Bounds on the spin states of a ligand-bridged pair of ions of spin 1/2 and 3/2, with a hole

The cluster has five orbitals and five electrons, with model parameters in eV:
- ion A: orbital d₁ at ε = 2; U = 3
- ligand L: orbital p at ε = −3; U = 3
- ion B: orbitals d₁, d₂ and d₃ at ε = −2; U = 3, J = 0.5
Each atom has Σ εᵢnᵢ + U Σ nᵢ↑nᵢ↓, plus Kanamori's (U − 5J/2)nᵢnⱼ − 2J Sᵢ·Sⱼ + J(c†ᵢ↑c†ᵢ↓cⱼ↓cⱼ↑ + h.c.) for each pair of its orbitals. The hopping −t Σσ (c†ᵢσ cⱼσ + h.c.) has t = 1.2 for A(d₁)–L(p) and B(d₁)–L(p).

E(S) is this finite model's lowest energy with total spin S, measured from −4.5 eV, the rounded minimum without hopping. Which spin is lowest, and how much of the Hilbert space does a proof need?

Bounds are rounded outwards (lower ones down, upper ones up, after a tiny safety margin that can shift even round values). Differences and percentages come from the printed numbers.

Write n(s) for an atom with n electrons and spin s. The atomic multiplets used below are
- A: 0(0) at 0; 1(1/2) at 2; 2(0) at 7
- L: 0(0) at 0; 1(1/2) at −3; 2(0) at −3
- B: 2(1) at −2.5; 2(0) at −1.5; 3(3/2) at −1.5; 3(1/2) at 0; 4(1) at 3.5; 4(0) at 4.5

Sort the states of spin S into classes by the multiplet on each atom. If a state's parts have lengths xₖ, then ⟨H⟩ ≥ Σ fₖxₖ² − 2Σ τₖₗxₖxₗ, where fₖ is class k's atomic energy and τₖₗ, for l < k, is the norm of the hopping between two classes. So this comparison matrix's lowest eigenvalue bounds E(S) from below. H also conserves the parity of the electron count in each of {A(d₁), L(p), B(d₁)}, B(d₂) and B(d₃), so each parity sector can have its own matrix, and E(S) is at least the least of their bounds. Numerically a lowest state lies in (odd, odd, odd) for S = 1/2 and 3/2. There the matrix has 12 classes for S = 1/2 and eight classes for S = 3/2.

class | A L B | f | τ to earlier rows, S = 1/2 | τ to earlier rows, S = 3/2 | x² at the bound, S = 3/2 | true weight
1 | 0(0) 2(0) 3(3/2) | 0 | no such state | – | 0.506 | 0.583
2 | 1(1/2) 2(0) 2(1) | 1 | – | – | 0.134 | 0.090
3 | 0(0) 2(0) 3(1/2) | 1.5 | – | no such state | – | –
4 | 1(1/2) 1(1/2) 3(3/2) | 2 | 1.39 to 2 | 1.70 to 1, 1.39 to 2 | 0.310 | 0.281
5 | 1(1/2) 2(0) 2(0) | 2 | – | no such state | – | –
6 | 1(1/2) 1(1/2) 3(1/2) | 3.5 | 0.980 to 2, 1.70 to 3, 1.70 to 5 | 0.980 to 2 | 0.008 | 0.005
7 | 0(0) 1(1/2) 4(1) | 5 | 1.20 to 3 | 1.20 to 1 | 0.021 | 0.025
8 | 0(0) 1(1/2) 4(0) | 6 | 1.20 to 3 | no such state | – | –
9 | 2(0) 1(1/2) 2(1) | 6 | 1.20 to 2 | 1.20 to 2 | 0.005 | 0.004
10 | 2(0) 1(1/2) 2(0) | 7 | 1.20 to 5 | no such state | – | –
11 | 1(1/2) 0(0) 4(1) | 10 | 1.39 to 4, 0.980 to 6, 1.20 to 7 | 1.39 to 4, 0.980 to 6, 1.20 to 7 | 0.008 | 0.005
12 | 2(0) 0(0) 3(3/2) | 10 | no such state | 1.70 to 4, 1.20 to 9 | 0.008 | 0.007
13 | 1(1/2) 0(0) 4(0) | 11 | 1.70 to 6, 1.20 to 8 | no such state | – | –
14 | 2(0) 0(0) 3(1/2) | 11.5 | 1.70 to 6, 1.20 to 9, 1.20 to 10 | no such state | – | –

With their entries unrounded, the matrices' lowest eigenvalues are at least −0.918 and −1.575. Next, keep all states below a cut in f. Alone they give an upper bound. Keeping their coupling to the rest, whose own block is replaced by floors from its comparison matrix, gives a lower bound. For S = 3/2 the cuts keep 1, 6, 17 and 20 of 24 states. The last row is a verified diagonalization, and the others took 0.2 s in all.

method | E(1/2) | E(3/2)
classes by charge alone | ≥ −1.283 | ≥ −1.702
classes by multiplet | ≥ −1.231 | ≥ −1.601
classes by multiplet and parity | ≥ −0.918 | ≥ −1.575
cut at 1 eV | ≥ −0.918 | [−1.575, 0.001]
cut at 3 eV | [−0.892, 0.027] | [−1.397, −1.083]
cut at 6 eV | [−0.566, −0.285] | [−1.395, −1.250]
cut at 10 eV | [−0.558, −0.413] | [−1.395, −1.264]
all states | [−0.5575, −0.5574] | [−1.3949, −1.3948]

For S = 3/2 the multiplet bound in the sector shown misses the last row's upper end by 0.1802 eV, or 13% of |E(3/2)|, which measures the gain from hopping. Making the true state's couplings between classes all negative changes nothing, so the slack comes from its parts not attaining the norms and floors. The ground state is a quartet, as the same diagonalization puts the spins not shown at or above 1.99 eV, and the doublet is 837.3 to 837.5 meV higher. Given its upper bound, the rows down to classes by charge alone already exclude the other spin shown.

With every hopping scaled, the bound by multiplet and parity and a numerical eigenvector give these brackets.

factor | E(1/2) | E(3/2) | width/|E(3/2)|
0.25 | [0.8484, 0.8512] | [−0.1094, −0.1060] | 3.2%
0.5 | [0.448, 0.491] | [−0.440, −0.404] | 8.9%
1.5 | [−2.654, −1.849] | [−3.004, −2.667] | 13%
2 | [−4.535, −3.273] | [−4.563, −4.079] | 12%